A ring of 22 squares around 1/3 of a flux quantum

A B C D · ·
E ○ ○ F G ·
H I ○ J K L
M N ○ O · ·
P Q ○ R · ·
S T U V · ·

A flux f = 1/3 threads the hole ○, and the lettered unit squares are field-free, with Neumann walls. Bound the lowest eigenvalue λ₁ of the continuum magnetic Laplacian.

Bounds, including those on the difference between two levels, are rounded outwards (lower ones down, upper ones up). Gaps and that difference come from the printed bounds.

For an upper bound, let ψ have constant modulus, and let its phase change only across the strips from the hole to the outside: B, C, E, O, R and U of length 1; FG, HI, MN and PQ of length 2; JKL of length 3; INQT of length 4. They cross at right angles in I, N and Q, and add like resistors, to Σ1/length = 103/12, so λ₁ ≤ (2π/3)²/(22×103/12) ≤ 0.0233.

From below, split ψ into its means on the squares and a remainder, which costs at least π². That gives 1/λ₁ ≤ 1/a + 1/π², where a is the lowest level of the squares' graph Laplacian, with the phase 2π/3 on TU. Less 0.0143, that matrix has these Gaussian pivots:

square | neighbours | diagonal | pivot
A | B E | 1.9857 | 1.986
B | A C | 1.9857 | 1.482
C | B D | 1.9857 | 1.311
D | C F | 1.9857 | 1.223
E | A H | 1.9857 | 1.168
F | D G J | 2.9857 | 2.130
G | F K | 1.9857 | 1.516
H | E I M | 2.9857 | 2.109
I | H N | 1.9857 | 1.512
J | F K O | 2.9857 | 2.363
K | G J L | 2.9857 | 1.594
L | K | 0.9857 | 0.358
M | H N P | 2.9857 | 2.352
N | I M Q | 2.9857 | 1.581
O | J R | 1.9857 | 1.018
P | M Q S | 2.9857 | 2.355
Q | N P T | 2.9857 | 1.563
R | O V | 1.9857 | 0.992
S | P T | 1.9857 | 1.342
T | Q S U | 2.9857 | 0.932
U | T V | 1.9857 | 0.913
V | R U | 1.9857 | 0.0017

All 22 are positive, so a > 0.0143 and λ₁ ≥ 0.0142. On Crouzeix–Raviart triangles of diameter h:

h | edges | Liu's bound | linear Ritz | gap/Ritz | time
1 | 150 | 0.0156 | 0.0188 | 17% | 20 ms
1/2 | 564 | 0.0163 | 0.0177 | 7.9% | 30 ms
1/4 | 2184 | 0.01674 | 0.01724 | 2.9% | 50 ms
1/8 | 8592 | 0.01688 | 0.01709 | 1.2% | 0.3 s

Given Liu's bound on a higher level, Lehmann–Goerisch with quartic elements encloses two.

f | graph bound | given | λ₁ | λ₂ | strips' bound
1/10 | 0.00130 | λ₃ ≥ 0.237 | 0.001549 to 0.001550 | 0.1027 to 0.1028 | 6π²/28325 ≤ 0.00210
1/5 | 0.00522 | λ₃ ≥ 0.257 | 0.006174 to 0.006175 | 0.08826 to 0.08828 | 24π²/28325 ≤ 0.00837
3/10 | 0.0115 | λ₃ ≥ 0.284 | 0.01379 to 0.01380 | 0.07088 to 0.07089 | 54π²/28325 ≤ 0.0189
1/3 | 0.0142 | λ₃ ≥ 0.294 | 0.01698 to 0.01699 | 0.06504 to 0.06506 | 8π²/3399 ≤ 0.0233
2/5 | 0.0203 | λ₃ ≥ 0.311 | 0.02422 to 0.02423 | 0.05379 to 0.05380 | 96π²/28325 ≤ 0.0335
9/20 | 0.0254 | λ₃ ≥ 0.321 | 0.03023 to 0.03024 | 0.04603 to 0.04604 | 243π²/56650 ≤ 0.0424
1/2 | 0.0290 | λ₃ ≥ 0.325 | 0.03472 to 0.03473 | 0.04096 to 0.04097 | 6π²/1133 ≤ 0.0523

At f = 1/2 they avoid crossing by 0.00623 to 0.00625, and the lower quartic state has these probabilities, in percent and uncertified:

 3.4  1.8  0.4 <0.1    ·    ·
 5.2    ○    ○  0.2  0.4    ·
 7.4  8.0    ○  0.8  0.7  0.6
 8.6  8.6    ○  2.1    ·    ·
 9.0  8.8    ○  3.9    ·    ·
 9.1  8.5  7.0  5.5    ·    ·